13 repelling beads joined by 12 springs

Classical beads a to m move in three dimensions. Each of the springs ab, bc, bd, de, dh, dk, ef, eg, hi, hj, kl, km has the energy r²/2, and each of the 78 pairs of beads adds 1/r, r being their distance. Springs can cross. Enclose the lowest energy E₀.

Bounds are rounded outwards (lower ones down, upper ones up), the best c down, and energies in other dimensions up. Unless stated otherwise, gaps come from the printed bounds.

For any w > 0, 1/r ≥ m(w) − wr²/2 with m = (3/2)w^(1/3), and equality at w = 1/r³. Giving each pair a weight w leaves Σ m(w) plus a quadratic form in the positions, with the matrix Ω = L − L(w), where L is the springs' graph Laplacian and L(w) that of the weights. So Ω ⪰ 0 proves E₀ ≥ Σ m(w).

Equal weights. The degrees are 1, 3, 1, 4, 3, 1, 1, 3, 1, 1, 3, 1, 1, and det(λ − L) = λ(λ − 1)⁴(λ² − 4λ + 1)³(λ² − 8λ + 13). Its lowest nonzero root, 0.26795, must cover the eigenvalue 13w of L(w), so w = 0.02061 (rounded down) and E₀ ≥ 32.07.

Paths. There are 12, 18, 24, 24 pairs at graph distances D = 1, 2, 3, 4. Try w = c/D³. By Cauchy–Schwarz a pair's r² is at most D times the sum of r² along a shortest path, so it loads each spring there by c/D², shared equally among such paths. The loads, divided by c, are
bd de dh dk: 1 + 5/4 + 12/9 + 12/16 = 4.3333
ab bc ef eg hi hj kl km: 1 + 2/4 + 3/9 + 6/16 = 2.2083
Loads up to 1 keep Ω ⪰ 0, so c ≈ 0.2308. The unrounded c gives m ≈ 0.9201, 0.4600, 0.3067, 0.2300 and E₀ ≥ 32.20. Testing Ω directly allows c = 0.3557, for 37.19.

Free weights. E is convex in the Gram matrix of the beads, so its minimum in 12 dimensions is easy to find, and its unrounded distances give the best w, here rounded down.
pairs | D | r | w | m | r in 3D
ab bc ef eg hi hj kl km | 1 | 1.283 | 0.473 | 1.1687 | 1.28
bd de dh dk | 1 | 1.838 | 0.16 | 0.8143 | 1.85
ac fg ij lm | 2 | 1.742 | 0.189 | 0.8608 | 1.69
ad cd df dg di dj dl dm | 2 | 2.914 | 0.0404 | 0.5147 | 2.93–2.94
be bh bk eh ek hk | 2 | 3.002 | 0.0369 | 0.4994 | 2.97–3.11
ae ah ak bf bg bi bj bl bm ce ch ck ei ej el em fh fk gh gk hl hm ik jk | 3 | 3.909 | 0.0167 | 0.3834 | 3.68–4.38
af ag ai aj al am cf cg ci cj cl cm fi fj fl fm gi gj gl gm il im jl jm | 4 | 4.705 | 0.0096 | 0.3188 | 3.83–5.64
Ω has the diagonal 0.19, 1.683, 0.19, 3.037, 1.683, 0.19, 0.19, 1.683, 0.19, 0.19, 1.683, 0.19, 0.19, and exact elimination finds only the positive pivots 0.190, 0.221, 0.002, 0.590, 1.11, 0.001, 0.001, 0.833, 0.0009, 0.0009, 0.01, 0.0005. So E₀ ≥ 40.01. Weights of 14 digits (0.03 s) give 40.03, and with the best of 150 descents in 3D,
40.03 ≤ E₀ ≤ 40.17.

Relative to the upper bound, the gap is 20% with equal weights, 20% with paths, 7.4% with the best c and 0.35% with free weights. The relaxed optimum spans 7 dimensions (numerically), with Σx² = 25.1, 25.1, 25.1, 1.52, 1.52, 1.52, 1.52 along its principal axes. The trial has Σx² = 28.1, 28.1, 26.4. Of the gap, from unrounded values, 0.4% is the quadratic form Ω, and the tangents lose 99.6%, led by the rows of af (62.7%), ae (32.8%) and ac (2.7%). The best energies found in 1D (54.53) and in 2D (40.90) obey the same bound.